Charge transfer with four strictly correlated electrons on 7 sites of a simple cubic lattice

A finite lattice model has four electrons, at most one per site. The sites are A (0,0,0), B (1,0,0), C (2,0,0), D (0,1,0), E (1,1,0), F (0,0,1), G (1,0,1). The Coulomb pair energy 100/r is rounded to w = 100, 71, 58, 50, 45 at squared distances r² = 1, 2, 3, 4, 5. For 0 ≤ x ≤ 0.6 the mean occupations are ρ = A 0.4 + x, B 0.7, C 0.4, D 0.4, E 0.3 + x, F 0.8 − x, G 1 − x. A plan is a mixture of configurations (lists of occupied sites) with these means, and V(x) is the least mean repulsion of any plan.

The pair energies are
    B   C   D   E   F   G
A 100  50 100  71 100  71
B     100  71 100  71 100
C          45  71  45  71
D             100  71  58
E                  58  71
F                     100

Lower bounds. For a potential u on the sites, let c be the least of repulsion minus summed u over the 35 configurations. Averaging over a plan gives V(x) ≥ c + Σ u_i ρ_i(x), a line of slope u_A + u_E − u_F − u_G. Each u below is optimal at the stated x, and a configuration that attains c is in brackets.
1. At x = 0, u = (71, 116, 11, 0, 29, 61, 87) has c = 466 − 259 = 207 (ABCF) and Σuρ = 258.5 − 48x, so V ≥ 465.5 − 48x.
2. At x = 0.6, u = (92, 108, 0, 63, 76, 21, 34) has c = 466 − 263 = 203 (ABCD) and Σuρ = 211.2 + 113x, so V ≥ 414.2 + 113x.
3. Lines 1 and 2 cross at x ≈ 0.32, where u = (84, 108, 0, 55, 68, 55, 68) has c = 500 − 315 = 185 (ABDG) and Σuρ = 263.6 + 29x, so V ≥ 448.6 + 29x.
4. Lines 1 and 3 cross at x ≈ 0.22, where u = (84, 108, 0, 21, 34, 55, 68) has c = 466 − 247 = 219 (ABCF) and Σuρ = 239.8 − 5x, so V ≥ 458.8 − 5x.
5. Lines 2 and 3 cross at x ≈ 0.41, where u = (84, 108, 0, 55, 68, 21, 34) has c = 466 − 247 = 219 (ABCD) and Σuρ = 202.4 + 97x, so V ≥ 421.4 + 97x.
6. Lines 1 and 4 cross at x ≈ 0.16, where u = (76, 108, 0, 5, 34, 63, 76) has c = 466 − 247 = 219 (ABCF) and Σuρ = 244.6 − 29x, so V ≥ 463.6 − 29x.

Upper bounds. At both ends, and wherever the highest line changes, a plan attains it:
x = 0: 0.4 BDFG + 0.2 ACFG + 0.2 BEFG + 0.1 ABCG + 0.1 ACEG costs 0.4·471 + 0.2·437 + 0.2·500 + 0.1·492 + 0.1·405 = 465.5.
Lines 1 and 6, x = 1.9/19 = 0.1: 0.4 BDFG + 0.3 ACEG + 0.1 ABCF + 0.1 ABFG + 0.1 BEFG costs 0.4·471 + 0.3·405 + 0.1·466 + 0.1·542 + 0.1·500 = 460.7.
Lines 6 and 4, x = 4.8/24 = 0.2: 0.4 BDFG + 0.3 ACEG + 0.1 ABCF + 0.1 ABEF + 0.1 ABEG costs 0.4·471 + 0.3·405 + 0.1·466 + 0.1·500 + 0.1·513 = 457.8.
Lines 4 and 3, x = 10.2/34 = 0.3: 0.3 ACEG + 0.2 ABEF + 0.2 BDFG + 0.1 ABDG + 0.1 ABEG + 0.1 BCDF costs 0.3·405 + 0.2·500 + 0.2·471 + 0.1·500 + 0.1·513 + 0.1·403 = 457.3.
Lines 3 and 5, x = 27.2/68 = 0.4: 0.3 ACEG + 0.2 ABDG + 0.2 ABEF + 0.1 ABEG + 0.1 BCDF + 0.1 BDEF costs 0.3·405 + 0.2·500 + 0.2·500 + 0.1·513 + 0.1·403 + 0.1·471 = 460.2.
Lines 5 and 2, x = 7.2/16 = 0.45: 0.3 ACEG + 0.2 ABEF + 0.15 ABDG + 0.15 BDEF + 0.1 ABCD + 0.1 ABEG costs 0.3·405 + 0.2·500 + 0.15·500 + 0.15·471 + 0.1·466 + 0.1·513 = 465.05.
x = 0.6: 0.3 ABDE + 0.3 ACEG + 0.2 ABEF + 0.1 ABCD + 0.1 ABEG costs 0.3·542 + 0.3·405 + 0.2·500 + 0.1·466 + 0.1·513 = 482.
Mixing neighbouring plans attains it in between, so V is exact throughout. Its greatest sag below its end-to-end chord is 16.45, and relative to that the largest gap was 46% with 2 lines, 17% with 3 and 6.4% with 4 or 5.

At a kink two potentials are optimal, so their difference stops a combination of counts n from fluctuating:
x | slope | in every optimal plan
0.1 | −48 → −29 | 16n(CG) + 13n(B) + 3n(F) = 32, and also n(BCG) = 2
0.2 | −29 → −5 | 2n(D) + n(A) − n(FG) = 0, and also n(AD) = 1
0.3 | −5 → 29 | n(DE) = 1
0.4 | 29 → 97 | n(FG) = 1
0.45 | 97 → 113 | n(ADE) = 2
For any bias b between 29 and 97, V(x) − bx is least at x = 0.4.